⁸⁹Ru in the g9/2–d5/2 shell model with a surface delta force

⁸⁹Ru is modelled as four protons and five neutrons outside an inert ⁸⁰Zr core, in the finite basis of the orbits 0g9/2 and 1d5/2 at ε = 0 and 3 MeV. They interact only through the surface delta force −4πA δ(Ω₁₂), with all radial integrals set to 1 and A = 0.2 MeV. Bound the ground-state energy E, the lowest of 473,029 levels.

Bounds are rounded outwards (lower ones down, upper ones up). Gaps come from the printed numbers, and each set of other percentages is rounded to sum to 100%, counting any unlisted rest.

Diagonal elements of the interaction V, in MeV:
g9/2–g9/2, J = 0…9: −1.00, −0.52, −0.24, −0.22, −0.13, −0.18, −0.07, −0.20, −0.04, −0.36
g9/2–d5/2, J = 2…7: −0.38, −0.33, −0.04, −0.35, −0.01, −0.63 (T = 0) and −0.57, 0, −0.21, 0, −0.10, 0 (T = 1)
d5/2–d5/2, J = 0…5: −0.60, −0.33, −0.14, −0.18, −0.06, −0.29
Between J = 0 pairs in g9/2, d5/2, V ≈ [−1.00, −0.77; −0.77, −0.60].

Average over all determinants of protons (g9/2)⁴, neutrons (g9/2)⁵. Pair counts times means of the unrounded V, isospin 0 then 1, are 11·(−0.273) + 25·(−0.111) for g9/2–g9/2. With Σε = 0, this centroid gives E ≤ −5.77.

H is the sum over 36 pairs of V + (ε₁ + ε₂)/8, whose lowest eigenvalues, with their (J, T), are at least −1.390 (0, 1), −0.675 (2, 1), −0.668 (1, 0) and −0.581 (7, 0). So E ≥ 36·(−1.390) ≥ −50.04. By Sasaki's bound one pair state holds at most (9 − 1)/2 = 4 pairs, so filling the multiplets gives E ≥ 12·(−1.390) + 24·(−0.675) ≥ −32.88.

Minimizing ⟨H⟩ over two-body density matrices that obey necessary conditions gives a lower bound. Coupled to good angular momentum, the matrix has 44 entries, with ⟨T²⟩ ≥ 3/4. D, Q and G require ⟨O†O⟩ ≥ 0 for O = aa, a†a† and a†a, and T1 and T2 require ⟨O†O + OO†⟩ ≥ 0 for a†a†a† and a†a†a, in blocks labelled by the rank and isospin of O. Where a row's optimum clearly violates a block not yet imposed, one is named.
conditions | blocks, largest size | E ≥ | gap | violated eigenvalue | time
D | 16, 3 | −50.03 | 1116% | G(1, 0): −2.5 | 20 ms
DQ | 32, 3 | −50.03 | 1116% | G(1, 0): −2.5 | 40 ms
DG | 36, 4 | −12.59 | 87% | T2(7/2, 1/2): −0.10 | 60 ms
DQG | 52, 4 | −12.59 | 87% | T2(7/2, 1/2): −0.10 | 70 ms
+T1 | 76, 16 | −12.59 | 87% | T2(7/2, 1/2): −0.10 | 0.2 s
+T2 | 103, 50 | −11.01 | 44% | – | 0.6 s
From above, Hartree–Fock (0.2 s) gives −8.35 and diagonalization (473,029 states, 64 s) gives −9.41. So −11.01 ≤ E ≤ −9.41 MeV, with the lower bound from the +T2 row, whose own certificate isn't printed. Gaps to that upper bound are shares of 3.64 MeV, the trial state's gain below the centroid.

In the trial state, the DQG certificate's squares make up its gap of 3.18 MeV (G 60%, D 40%). Of its 20 G blocks, these matter most. Listed, from unrounded values, are the lowest eigenvalue at the DQ optimum, the MeV lost if the block is dropped, its squares' value in the trial state, and the main transitions in its leading square.
block | eigenvalue | loss | value | transitions
(1, 0) | −2.51 | 1.2 | 0.10 | 97% g9/2→g9/2
(3, 0) | −2.51 | 1.1 | 0.24 | 50% d5/2→g9/2, 27% g9/2→g9/2, 18% d5/2→d5/2
(5, 0) | −2.51 | 0.72 | 0.24 | 54% d5/2→g9/2, 20% d5/2→d5/2, 17% g9/2→g9/2
(7, 0) | −2.51 | 0.55 | 0.36 | 63% d5/2→g9/2, 26% g9/2→g9/2, 11% g9/2→d5/2
(2, 1) | −0.38 | 0.30 | 0.30 | 77% d5/2→g9/2, 16% d5/2→d5/2, 6% g9/2→g9/2
(2, 0) | −1.61 | 0.22 | 0.26 | 79% d5/2→g9/2, 10% g9/2→d5/2, 8% g9/2→g9/2
(9, 0) | −2.51 | 0.16 | 0.26 | 100% g9/2→g9/2
(1, 1) | −0.60 | 0.028 | 0.09 | 61% d5/2→d5/2, 39% g9/2→g9/2

The orbits' occupations (uncertified), and the number of pairs in the fullest J = 0 isotriplet, with I the total spin:
optimum | g9/2 | d5/2 | pairs | ⟨I²⟩
DQ | 7.18 | 1.82 | 36.00 | −1355.7
DQG | 7.89 | 1.11 | 3.59 | 0.0
+T1 | 7.89 | 1.11 | 3.59 | 0.0
+T2 | 8.44 | 0.56 | 2.72 | 4.5
Hartree–Fock | 8.53 | 0.47 | 1.07 | 46.8
diagonalization | 8.67 | 0.33 | 2.68 | 24.8

With ⟨H⟩ ≤ −9.41 added, the last rung proves that the lowest state has, on average, 7.13 to 9.00 nucleons in g9/2 and 0.00 to 1.87 in d5/2.